Testing second-order perturbation theory for a linear rotor in an axial field

A linear rotor has H = L² + V with V = −4 cos θ − cos²θ, in units of its rotational constant. E₀ is its lowest energy with L_z = 2. Let C be the energy through second order in P = V. First order is too high and the second-order term is negative, which suggests E₀ ≥ C. Prove or refute this.

Bounds are rounded outwards (lower ones down, upper ones up), and in the proof C is rounded towards E₀. Gaps and percentages come from the rounded numbers as printed.

Writing ψ = f(θ) sin²θ e^(2iϕ) turns H into −∇² + V on f, where ∇²f = f″ + 5f′ cot θ, with weight sin⁵θ, and V gains the constant 6. With c = cos θ ∈ [−1, 1] and the constant 6 included, V = −c² − 4c + 6.

Without P = −c² − 4c the state is φ = 1, at energy 6. Averaging over the normalized measure, ⟨cⁿ⁺²⟩/⟨cⁿ⟩ = (n + 1)/(n + 7) and odd moments vanish, so ⟨c²⟩ = 1/7 and ⟨c⁴⟩ = 1/21. Then the first order is ⟨−c² − 4c⟩ = −1/7. The correction gφ solves −∇²g = c² + 4c − 1/7, and matching powers gives g = c²/14 + 2c/3. The second order is
  ⟨g(P + 1/7)⟩ = ⟨−c⁴/14 − 20c³/21 − 781c²/294 + 2c/21⟩ = −1/294 − 781/2058 = −394/1029
so C = 6 − 1/7 − 394/1029 = 5633/1029 > 5.4742.

Take f = 1 + 2c/3 + c²/3, so that f′ = (−2c/3 − 2/3) sin θ. Averaging over the normalized measure, ⟨cⁿ⁺²⟩/⟨cⁿ⟩ = (n + 1)/(n + 7) and odd moments vanish, so ⟨c²⟩ = 1/7, ⟨c⁴⟩ = 1/21 and ⟨c⁶⟩ = 5/231. Then
  norm = ⟨c⁴/9 + 4c³/9 + 10c²/9 + 4c/3 + 1⟩ = 1/189 + 10/63 + 1 = 220/189
  kinetic = ⟨−4c⁴/9 − 8c³/9 + 8c/9 + 4/9⟩ = −4/189 + 4/9 = 80/189
  potential = ⟨−c⁶/9 − 8c⁵/9 − 20c⁴/9 − 28c³/9 + c²/3 + 4c + 6⟩ = −5/2079 − 20/189 + 1/21 + 6 = 196/33
and E₀ ≤ (80/189 + 196/33)/(220/189) = 3307/605 < 5.4662. That is less than C, so the claim is false.

A valid lower bound. For real W(θ), integrating ‖f′ + Wf‖² by parts gives H = A†A + U, with A = d/dθ + W and U = V + div W − W², where div W = W′ + 5W cot θ. As A†A ≥ 0, E₀ ≥ inf U, and a number lies under U if the difference can be written with no negative term. With W = a sin θ, U = (a² − 1)c² + (6a − 4)c + 6 − a², and inf U is largest near a = 0.667. For W = (2/3) sin θ,
  div W = 4c and W² = 4/9 − 4c²/9
  U = 50/9 − 5c²/9
  U − 5 = 5/9 − 5c²/9 = (5/9)(1 − c²) ≥ 0
so E₀ ≥ 5.

So 5.0000 ≤ E₀ ≤ 5.4662, a gap of 4.4% of the height above the bottom of the well (10.5). Numerically (uncertified) E₀ ≈ 5.46245. On the same scale the lower bound misses it by 4.4%, and the upper by 0.036%. C ≈ 5.47425 lies above the numerical E₀ by 0.11% of that scale.